Certified correlations of a spin-(½, 1) Heisenberg strip with two sites, one triangle and five squares per cell

Each cell n ∈ ℤ has spins aₙ and bₙ of lengths ½ and 1 (ħ = 1), and

H = Σₙ [aₙ·aₙ₊₁ + aₙ·bₙ₊₁ + bₙ·aₙ₊₂ + aₙ·aₙ₊₂ + bₙ·bₙ₊₂].

Bound the mean of O = bₙ·bₙ₊₁, averaged over n, in every ground state, and then other correlations.

Bounds, including those on probabilities, are rounded outwards (lower ones down, upper ones up). Widths and probabilities come from the printed bounds.

The spectrum of O runs from −2 to 1. A matrix-product state of bond dimension χ = 48 has energy at most U = −2.6136 per cell. A ground state of H is a trial state for H + tΣₙO, so if that operator's energy is at least L(t), then t⟨O⟩ ≥ L(t) − U.

For t = 2, that operator is the sum of the translates of

K = 0.45 a₁·a₂ + 0.55 a₂·a₃ + 0.55 a₁·b₂ + 0.45 a₂·b₃ + b₁·a₃ + a₁·a₃ + b₁·b₃ + 1.1 b₁·b₂ + 0.9 b₂·b₃.

The lowest sectors of K begin at −4.4042 for total spin ½, −3.547 for 3/2 and −2.033 for 5/2. So ⟨O⟩ ≥ (−4.405 + 2.6136)/2 ≥ −0.896.

For t = −2, take

K = 0.8 a₁·a₂ + 0.2 a₂·a₃ + 0.4 a₁·b₂ + 0.6 a₂·b₃ + b₁·a₃ + a₁·a₃ + b₁·b₃ − 1.1 b₁·b₂ − 0.9 b₂·b₃.

The lowest sectors of K begin at −3.6024 for total spin ½, −3.595 for 3/2 and −3.022 for 5/2. So ⟨O⟩ ≤ (−3.603 + 2.6136)/(−2) ≤ 0.495.

Averaged over translations, any state's density matrix on the consecutive sites a₁, b₁, a₂, b₂, a₃, b₃, a₄, b₄, a₅ (written a₁…a₅) has equal marginals on its first and last seven spins. Minimizing the energy over all such matrices, at round values of t picked with hindsight from the optimization below, gives:

t | L(t) | ⟨O⟩
−5 | −4.951 | ≤ 0.468
−2 | −2.969 | ≤ 0.178
−1 | −2.972 | ≤ 0.359
0.5 | −3.054 | ≥ −0.881
1 | −3.175 | ≥ −0.562
2 | −3.728 | ≥ −0.558

With t optimized for each side, and shown rounded, the interval closes as follows. Each row rests on separate certificates, which are not printed. Widths are fractions of the operator's spectral range.

best cluster tried of each length, by L(0) | L(0) | best t (lower, upper) | ⟨O⟩ | width | time
a₁…b₃ | −3.379 | 2.338, −2.86 | −0.841 to 0.273 | 37% | 0.09 s
b₁…b₄ | −3.240 | 1.9922, −2.78 | −0.670 to 0.215 | 30% | 0.2 s
a₁…b₄ | −3.213 | 1.8, −3.05 | −0.586 to 0.194 | 26% | 0.5 s
a₁…a₅ | −3.003 | 1.412, −2.78 | −0.525 to 0.137 | 22% | 2 s

Without any U, a₁…a₅ allows −1.501 to 1; with U = −1.957 (χ = 1), −0.872 to 0.368; with U = −2.16 (χ = 2), −0.783 to 0.297; with U = −2.362 (χ = 4), −0.681 to 0.226; with U = −2.454 (χ = 8), −0.629 to 0.194.

The same method bounds other means. The last two columns, from the density matrix that gives L(0) and from the trial state, are uncertified.

operator | spectral range | proved on a₁…a₅ | width | at L(0) | trial state
aₙ·aₙ₊₁ | 1 | −0.357 to 0.081 | 44% | −0.056 | −0.073
aₙ·bₙ₊₁ | 1.5 | −0.931 to 0.135 | 71% | −0.446 | −0.552
aₙ·aₙ₊₂ | 1 | −0.499 to 0.070 | 57% | −0.376 | −0.274
bₙ·bₙ₊₂ | 3 | −1.998 to −0.904 | 36% | −1.679 | −1.163
aₙ·bₙ | 1.5 | −0.170 to 0.5 | 45% | 0.299 | 0.299
bₙ·bₙ₊₁ | 3 | −0.525 to 0.137 | 22% | −0.059 | −0.168
aₙ·bₙ₊₂ | 1.5 | −0.808 to 0.300 | 74% | −0.275 | −0.120
aₙ·aₙ₊₃ | 1 | −0.316 to 0.25 | 57% | 0.081 | 0.127
bₙ·bₙ₊₃ | 3 | −0.517 to 0.946 | 49% | 0.168 | 0.421

These averages over n have consequences. The spins aₙ and bₙ₊₁ add up to ½ with mean probability 24.3 to 95.4%. The signs of ⟨aₙ·aₙ₊₁⟩, ⟨aₙ·bₙ₊₁⟩, ⟨aₙ·aₙ₊₂⟩, ⟨aₙ·bₙ⟩, ⟨bₙ·bₙ₊₁⟩, ⟨aₙ·bₙ₊₂⟩, ⟨aₙ·aₙ₊₃⟩ and ⟨bₙ·bₙ₊₃⟩ stay open.